Smearing bounds for an electron gas in four bands

Point charges Z fill space on a rigid background of charge density −3/(4πr_s³), with Coulomb forces, in Hartree units. We bound the ground-state energy per particle, ε, at r_s = 0.2, 0.8, 4 and 30.

Species | Fixed share | Z | Principal masses | Statistics
A | 0.4 | 1 | 1 | Fermi, two flavours
B | 0.2 | 1 | 2, 2, 40 | Fermi, six flavours
C | 0.3 | 1 | 3 | Fermi, twelve flavours
D | 0.1 | 1 | 8 | Fermi, two flavours

Bounds are rounded outwards (lower ones down, upper ones up) unless marked ≈ or "about", and each species' trial energy is rounded up. Gaps come from the printed numbers.

Following Lieb and Narnhofer, smear each charge over a radius R, with a share Q(y) of it within yR. By Newton's theorem that lowers the repulsion, and with the self-energies Z²α/R added the electrostatic energy is positive. Here α = (1 + ∫₀¹Q²/y² dy)/2. The background costs ZβR²/(2r_s³) more, with β = ∫₀¹y² dQ. The best R = r_s∛(Zα/β) bounds the potential energy by −cZ^(5/3)/r_s, where c = (3/2)∛(α²β).

(a) The density ∝ y²(1 + y²)(1 − y⁵) has Q = (84/67)y⁵ + (60/67)y⁷ − (42/67)y¹⁰ − (35/67)y¹², so Q²/y² = (7056/4489)y⁸ + (10080/4489)y¹⁰ + (3600/4489)y¹² − (7056/4489)y¹³ − (10920/4489)y¹⁵ − (4200/4489)y¹⁷ + (1764/4489)y¹⁸ + (2940/4489)y²⁰ + (1225/4489)y²². Then 2α = 1 + 784/4489 + 10080/49379 + 3600/58357 − 504/4489 − 1365/8978 − 700/13467 + 1764/85291 + 140/4489 + 1225/103247 = 1999420675/1683132594, and β = 60/67 + 140/201 − 35/67 − 30/67 = 125/201. So ∛(α/β) = 0.9848 and c ≤ 0.9047.

(b) The density ∝ y³(1 + y)(1 − y⁶) has Q = (182/163)y⁶ + (156/163)y⁷ − (91/163)y¹² − (84/163)y¹³, so Q²/y² = (33124/26569)y¹⁰ + (56784/26569)y¹¹ + (24336/26569)y¹² − (33124/26569)y¹⁶ − (58968/26569)y¹⁷ − (26208/26569)y¹⁸ + (8281/26569)y²² + (15288/26569)y²³ + (7056/26569)y²⁴. Then 2α = 1 + 33124/292259 + 4732/26569 + 1872/26569 − 33124/451673 − 3276/26569 − 26208/504811 + 8281/611087 + 637/26569 + 7056/664225 = 63045630739/54279802775, and β = 273/326 + 364/489 − 78/163 − 364/815 = 3211/4890. So ∛(α/β) = 0.9599 and c ≤ 0.9076.

(c) The density ∝ y²(1 + 2y)(1 − y⁶) has Q = (66/91)y⁵ + (110/91)y⁶ − (30/91)y¹¹ − (55/91)y¹², so Q²/y² = (4356/8281)y⁸ + (14520/8281)y⁹ + (12100/8281)y¹⁰ − (3960/8281)y¹⁴ − (1980/1183)y¹⁵ − (12100/8281)y¹⁶ + (900/8281)y²⁰ + (3300/8281)y²¹ + (3025/8281)y²². Then 2α = 1 + 484/8281 + 1452/8281 + 1100/8281 − 264/8281 − 495/4732 − 12100/140777 + 300/57967 + 150/8281 + 3025/190463 = 107283439/90660388, and β = 330/637 + 165/182 − 330/1183 − 330/637 = 1485/2366. So ∛(α/β) = 0.9805 and c ≤ 0.9052.

The uniform ball has α = β = 3/5 and c = 9/10, the best of these. Ideal Fermi seas, with the masses' geometric mean, bound the kinetic energy by (0.4 × 0.59986 + 0.2 × 0.033464 + 0.3 × 0.049988 + 0.1 × 0.029757)/r_s² ≈ 0.26461/r_s². From above, fermions take the best of a Fermi sea, a polarized one and a polarized determinant of Gaussians on a bcc lattice. The species are either mixed but independent, or apart in neutral domains, and the table has each one's energy per particle.

r_s | 0.2 | 0.8 | 4 | 30
ε ≥, (a) | 2.091 | −0.718 | −0.2097 | −0.02987
ε ≥, (b) | 2.077 | −0.722 | −0.2104 | −0.02996
ε ≥, (c) | 2.089 | −0.719 | −0.2098 | −0.02988
ε ≥, uniform balls | 2.115 | −0.712 | −0.2085 | −0.02971
A mixed | 13.309 (sea) | 0.516 (sea) | −0.0469 (sea) | −0.01623 (crystal)
B mixed | 0.059 (sea) | −0.180 (polarized) | −0.0820 (crystal) | −0.01507 (crystal)
C mixed | 0.406 (sea) | −0.132 (sea) | −0.0908 (crystal) | −0.01710 (crystal)
D mixed | −0.319 (sea) | −0.286 (crystal) | −0.0829 (crystal) | −0.01284 (crystal)
ε ≤, mixed | 5.426 | 0.103 | −0.0706 | −0.01592
A apart | 25.333 (sea) | 1.154 (sea) | −0.0454 (sea) | −0.02074 (crystal)
B apart | 1.116 (sea) | −0.179 (sea) | −0.1151 (crystal) | −0.02452 (crystal)
C apart | 1.528 (sea) | −0.140 (sea) | −0.1164 (crystal) | −0.02459 (crystal)
D apart | 1.163 (sea) | −0.378 (polarized) | −0.1577 (crystal) | −0.02663 (crystal)
ε ≤, apart | 10.932 | 0.346 | −0.0918 | −0.02324
best gap/(0.9/r_s) | 74% | 72% | 52% | 22%

With each species in its own neutral domain, the kinetic bound becomes about 0.50883/r_s², so ε ≥ 8.220 at r_s = 0.2. That exceeds the upper bound, so there they don't separate in that way.